Ising model on the tetragonal lattice of chains, with J₁, J₂, J₃, W and h

The infinite tetragonal lattice of chains consists of the integer points (x, y, z), with metric R² = 3x² + 3y² + z². Each site has a spin σ = ±1, and H = Σ J σᵢσⱼ + Σ W σᵢσⱼσₖ − Σ h σᵢ, counting each pair once, with couplings labelled by symmetry class. W acts on every image of the straight row (0,0,0), (0,0,1), (0,0,2) (1 per site).

class | R² | example | pairs per site
1 | 1 | (0,0,0) to (0,0,1) | 1
2 | 3 | (0,0,0) to (1,0,0) | 2
3 | 4 | (0,0,0) to (1,0,1), Δz = ±1 | 4

Bound the ground-state energy per site, E₀, for (J₁, J₂, J₃, W, h) = (10, 7, 11, −3, 102), (8, 2, 2, 3, 37) and (−6, 4, −3, 3, 1).

With spatial averages M = ⟨σ⟩, C = ⟨σᵢσⱼ⟩ and T = ⟨σᵢσⱼσₖ⟩, the energy per site is E = J₁C₁ + 2J₂C₂ + 4J₃C₃ + WT − hM. An inequality that holds in every state of a small cluster can be averaged over all the cluster's symmetry images. That makes it a linear constraint on these moments in any configuration, periodic or not. Below, a, b, c, … are the values on a cluster's sites, in order, and brackets give the classes of their pairs. Each step adds a constraint that the last optimum violates, and minimizes E again. The steps were picked from a wider search, with the final certificate known.

For (10, 7, 11, −3, 102), E = −102M + 10C₁ + 14C₂ + 44C₃ − 3T. Term by term, E ≥ −173 at the moments (M, C₁, C₂, C₃, T) = (1, −1, −1, −1, 1).
On the pair a (0,0,0), b (1,0,1) [in class 3], L₁ = ⟨(1−a)(1−b)⟩ = 1 − 2M + C₃ ≥ 0. It was −2 at the last optimum; now linear programming gives E ≥ −85 at (1, −1, −1, 1, 1).
On (0,0,0), (1,0,0) [in class 2], L₂ = ⟨(1−a)(1−b)⟩ = 1 − 2M + C₂ ≥ 0. It was −2; now E ≥ −71 at (0, −1, −1, −1, 1).
On the right triangle a (0,0,0), b (1,0,0), c (0,0,1) [ac in class 1; ab in 2; bc in 3], ⟨(a+b+c)²⟩ = 3 + 2C₁ + 2C₂ + 2C₃ ≥ 1, as the sum is odd, so L₃ = 1 + C₁ + C₂ + C₃ ≥ 0. It was −2; now E ≥ −64 at (1/2, −1, 0, 0, 1).
On (0,0,0), (0,0,1) [in class 1], L₄ = ⟨(1−a)(1−b)⟩ = 1 − 2M + C₁ ≥ 0. It was −1; now E ≥ −179/3 at (1/3, −1/3, −1/3, −1/3, 1).
On (0,0,0), (0,0,1), (0,0,2), add these lines, whose means follow the arrows:
  −(a + c) → −2M
  ab + bc → 2C₁
  −2abc → −2T
Over 2³ states the least sum is −2, so L₅ = 1 − M + C₁ − T ≥ 0. It was −2/3; now E ≥ −173/3 at (1/3, −1/3, −1/3, −1/3, 1/3).
On the rectangle a (0,0,0), b (1,0,0), c (0,0,1), d (1,0,1) [ac, bd in 1; ab, cd in 2; ad, bc in 3], ⟨(a+b+c+d−1)²⟩ = 5 − 8M + 4C₁ + 4C₂ + 4C₃ ≥ 1, so L₆ = 1 − 2M + C₁ + C₂ + C₃ ≥ 0. It was −2/3; now E ≥ −53 at (1/3, 1/3, −1/3, −1/3, 1).
The certificate is E + 53 = 36L₁ + 6L₂ + 2L₅ + 8L₆ + (1 − T), in which no term is negative. From above, a search of periodic cells suggests σ = −1 only where 3x + 3y + 2z ≡ 0, 2 mod 6 (6-site cell). Per cell 2 of 6, 8 of 12 and 16 of 24 pairs are antiparallel, which matches the optimum, so E₀ = −53.
Relative to the ordering energy (a uniformly random configuration’s energy minus this one’s), 53, the gap went 226%, 60%, 34%, 21%, 13%, 8.8%, 0, and dropping one constraint reopens it to 136% (L₁), 23% (L₂), 1.9% (L₅) or 8.8% (L₆). For general couplings the multipliers are (4J₃ + h − J₁ − 4J₂)/3 on L₁, (2J₂ + h − J₁ − 8J₃)/3 on L₂, (2J₁ − 4J₂ − 8J₃ + h)/3 on L₅, (J₁ + 4J₂ + 8J₃ − h)/3 on L₆ and (4J₂ + 8J₃ − 2J₁ − 3W − h)/3 on (1 − T). Varying J₃ alone, the proof holds for 85/8 ≤ J₃ ≤ 47/4. Below 85/8 the structure is beaten by σ = −1 only at (0,0,0), with periods (0,0,2), (1,1,0), (1,−1,0) (4-site cell), with moments (1/2, 0, 0, 0, 1/2).

For (8, 2, 2, 3, 37), E = −37M + 8C₁ + 4C₂ + 8C₃ + 3T. With L₁ to L₆, E ≥ −43/2 at (1/2, 0, 0, 0, −1).
On the sites of L₅, add:
  −(a + c) → −2M
  −(ab + bc) → −2C₁
  2abc → 2T
Over 2³ states the least sum is −2, so L₇ = 1 − M − C₁ + T ≥ 0. It was −1/2; now E ≥ −20 at (1/2, 0, 0, 0, −1/2).
The certificate is E + 20 = 5L₁ + L₂ + 8L₄ + 3L₆ + 3L₇. Take σ = −1 only where 2x + 2y + z ≡ 0 mod 4 (4-site cell). Per cell 2 of 4, 4 of 8 and 8 of 16 pairs are antiparallel, which matches the optimum, so E₀ = −20.
Relative to the ordering energy, 20, the gap went 7.5%, 0, and dropping one constraint reopens it to 50% (L₁), 10% (L₂), 80% (L₄), 10% (L₆) or 7.5% (L₇). As C₂ = −(1/2)L₁ + (1/2)L₂ − (1/2)L₄ + (1/2)L₆, any configuration within ε of E₀ has −(1/10)ε ≤ C₂ ≤ (1/2)ε.

For (−6, 4, −3, 3, 1), E = −M − 6C₁ + 8C₂ − 12C₃ + 3T. With L₁ to L₇, E ≥ −28 at (−1, 1, −1, 1, −1).
On the sites of L₃, (a+b−c)² ≥ 1 gives L₈ = 1 − C₁ + C₂ − C₃ ≥ 0. It was −2; now E ≥ −17 at (0, −1, −1, 1, −1).
On the sites of L₅, add:
  a + c → 2M
  ab + bc → 2C₁
  2abc → 2T
Over 2³ states the least sum is −2, so L₉ = 1 + M + C₁ + T ≥ 0. It was −1; now E ≥ −16 at (1/3, −1/3, −1/3, 1, −1).
On a (0,0,−1), b (0,0,0), c (1,0,0), d (0,0,1), add:
  2c − (a + d) − 2b → −2M
  ab + bd → 2C₁
  −2bc → −2C₂
  −2(ac + cd) → −4C₃
  2abd → 2T
Over 2⁴ states the least sum is −4, so L₁₀ = 2 − M + C₁ − C₂ − 2C₃ + T ≥ 0. It was −4/3; now E ≥ −14 at (1/5, −1/5, −3/5, 3/5, −1).
The certificate is E + 14 = (1/2)L₂ + 9L₈ + (3/2)L₉ + (3/2)L₁₀. Take σ = −1 only where x + y + z ≡ 0 mod 2 (2-site cell). Per cell 2 of 2, 4 of 4 and 0 of 8 pairs are antiparallel, and the moments are (0, −1, −1, 1, 0), so E₀ = −14.
Relative to the ordering energy, 14, the gap went 100%, 21%, 14%, 0, and dropping one constraint reopens it to 1.0% (L₂), 100% (L₈), 14% (L₉) or 14% (L₁₀). The simpler choice of σ = +1 everywhere has moments (1, 1, 1, 1, 1), so the certificate's nonzero term is L₉ = 4, and it lies (3/2)·4 = 6 above the lower bound.

The searches whose results were kept took 0.6 s.